Error bounds on the occupation of π₄ in 1,3,5-triazine

1,3,5-Triazine, C₃H₃N₃, is the planar ring N–CH–N–CH–N–CH, numbered 1 to 6 in that order. The ring atoms lie on a circle in the yz plane, with z pointing from its centre to N1 and numbers increasing from +z towards +y, and outside bonds are radial. Its bonds, and their symmetric copies, are N1–C2 = 1.33 and C–H = 1.09 Å. Ĥ is the Coulomb Hamiltonian of 6 π electrons (36 more are frozen) in 6 orbitals: π₁² π₂² π₃² of Hartree–Fock (RHF) in cc-pVDZ, and the 3 virtual π combinations closest to the STO-3G space. Its rounded integrals define a finite-basis problem, not the continuum one. Energies are in mEh, with totals counted from E(RHF) = −278.705 Eh. The Fock levels are π₁ −603, π₂ −428, π₃ −428, π₄ 182, π₅ 182 and π₆ 414. Percentages are uncertified weights of vectors in excitations i → a of the RHF determinant (only the largest are listed).

ψ is the lowest of 95 ¹A₁ states (in C₂v), and A is the occupation of π₄, the number of electrons in that orbital. Operators are projected on these states. Atomic orbitals are the valence STO-3G functions, projected on the active orbitals and Löwdin-orthogonalized. Enclose ⟨A⟩ in ψ from the means E, a and standard deviations σ, Δ of Ĥ, A in trial states φ: the normalized Møller–Plesset wavefunctions through a given order. A sharp floor under the second level may be used. Bounds are rounded outwards. Widths are taken from the printed bounds; other table entries, intermediate steps and diagnostics use unrounded values.

As an exception, ratios quoted in the text come from the printed numbers. Bounds on sin θ are rounded up, and the worst-case cos θ down.

The one-electron matrix of A has the rounded eigenvalues 0 (×5), 1. Filling the unrounded ones from either end with 3 pairs gives A₋ = 0 ≤ A ≤ A₊ = 2. The determinant is an eigenstate of A, with Δ = 0, and its σ² = 245² is 18% π₂ π₃ → π₄ π₅, 14% π₁ π₂ → π₄ π₆ and 14% π₁ π₃ → π₅ π₆. The second ¹A₁ level (26% π₁ → π₅), rounded down, is β = 316. A verified Cholesky factorization of Ĥ − β plus a rank-one term proves that only ψ lies below it (this step needs the whole matrix, and is not timed below).

Write ψ = φ cos θ + χ sin θ, with χ ⊥ φ. Any admixture of levels above β adds to the spread of φ's energy, so (Temple, Eckart) tan θ ≤ σ/(β − E), which for order 1 is 108.6/(316 + 56.5): at worst, sin θ = 0.280 and cos θ = 0.9599. If B ⪰ 0 has mean b in φ, Cauchy–Schwarz gives ⟨B⟩ ≥ ⟨ψ|B|φ⟩²/b ≥ (b cos θ − Δ sin θ)²/b for a positive bracket (Weinhold). Here a = 0.025 and Δ = 0.1981. For B = A the bracket is 0.025×0.9599 − 0.1981×0.280 = −0.031, which adds nothing to A₋. For B = 2 − A the bracket is 1.975×0.9599 − 0.1981×0.280 = 1.840, so ⟨A⟩ ≤ 2 − 1.840²/1.975 ≈ 0.29.

The same steps for each trial state, with the milliseconds taken to find it, give:
φ | dimension | ms | E | σ | a | Δ | sin θ ≤ | lower | upper
RHF | 1 | <0.1 | 0.0 | 245 | 0.000 | 0 | 0.613 | A₋ | 0.76
order 1 | 31 | <0.1 | −56.5 | 109 | 0.025 | 0.198 | 0.280 | A₋ | 0.29
order 2 | 89 | <0.1 | −68.5 | 63.2 | 0.046 | 0.262 | 0.163 | A₋ | 0.19
order 3 | 95 | 0.1 | −72.6 | 38.1 | 0.061 | 0.298 | 0.0976 | 0.01 | 0.14
order 4 | 95 | 0.1 | −74.0 | 22.6 | 0.071 | 0.320 | 0.0579 | 0.038 | 0.114
order 6 | 95 | 0.2 | −74.6 | 7.32 | 0.081 | 0.340 | 0.0188 | 0.068 | 0.095
order 8 | 95 | 0.2 | −74.7 | 2.03 | 0.0840 | 0.346 | 0.00520 | 0.0804 | 0.0877

The width at order 8 is 8.6% of 0.0846, the distance from RHF's 0 to the uncertified true 0.0846.

Diagonalization (uncertified) gives E₀ = −74.65 and ⟨A⟩ = 0.08462, and locates the slack. For some of the trial states, the table compares the bound on sin θ that an exact E₀ would allow with the true value, and then shows what the error χ is made of and how much it changes ⟨A⟩:
φ | E − E₀ | Eckart's √((E − E₀)/(β − E₀)) | true sin θ | χ | cosine of χ and (A − a)φ | linear term, sin 2θ ⟨χ, Aφ⟩ | ⟨A⟩ − a
order 1 | 18 | 0.22 | 0.18 | 76% doubles | 0.49 | 0.034 | 0.060
order 2 | 6.1 | 0.13 | 0.10 | 67% doubles | 0.55 | 0.030 | 0.039
order 3 | 2.1 | 0.073 | 0.059 | 62% doubles | 0.59 | 0.021 | 0.024
order 4 | 0.67 | 0.042 | 0.033 | 59% doubles | 0.62 | 0.013 | 0.014
order 6 | 0.057 | 0.013 | 0.0088 | 50% doubles | 0.62 | 0.0037 | 0.0037

At order 2, the bound on sin θ is 1.6 times the truth: it allows for an error only 391 above E₀, while the root-mean-square excitation is 612.

With order 8's sin θ ≤ 0.00520, other observables are bounded too:
observable | range | RHF | a | Δ | lower | upper
N1–C2 π bond order, ½(u†v + v†u) summed over spin, for their atomic p_x orbitals u and v, averaged over its C₂v images | [−0.71, 0.71] | 0.6574 | 0.6219 | 0.239 | 0.6194 | 0.6245
π population of C6, the number of electrons in its atomic orbital, averaged over its C₂v images | [0, 2] | 0.8325 | 0.8818 | 0.426 | 0.8774 | 0.8863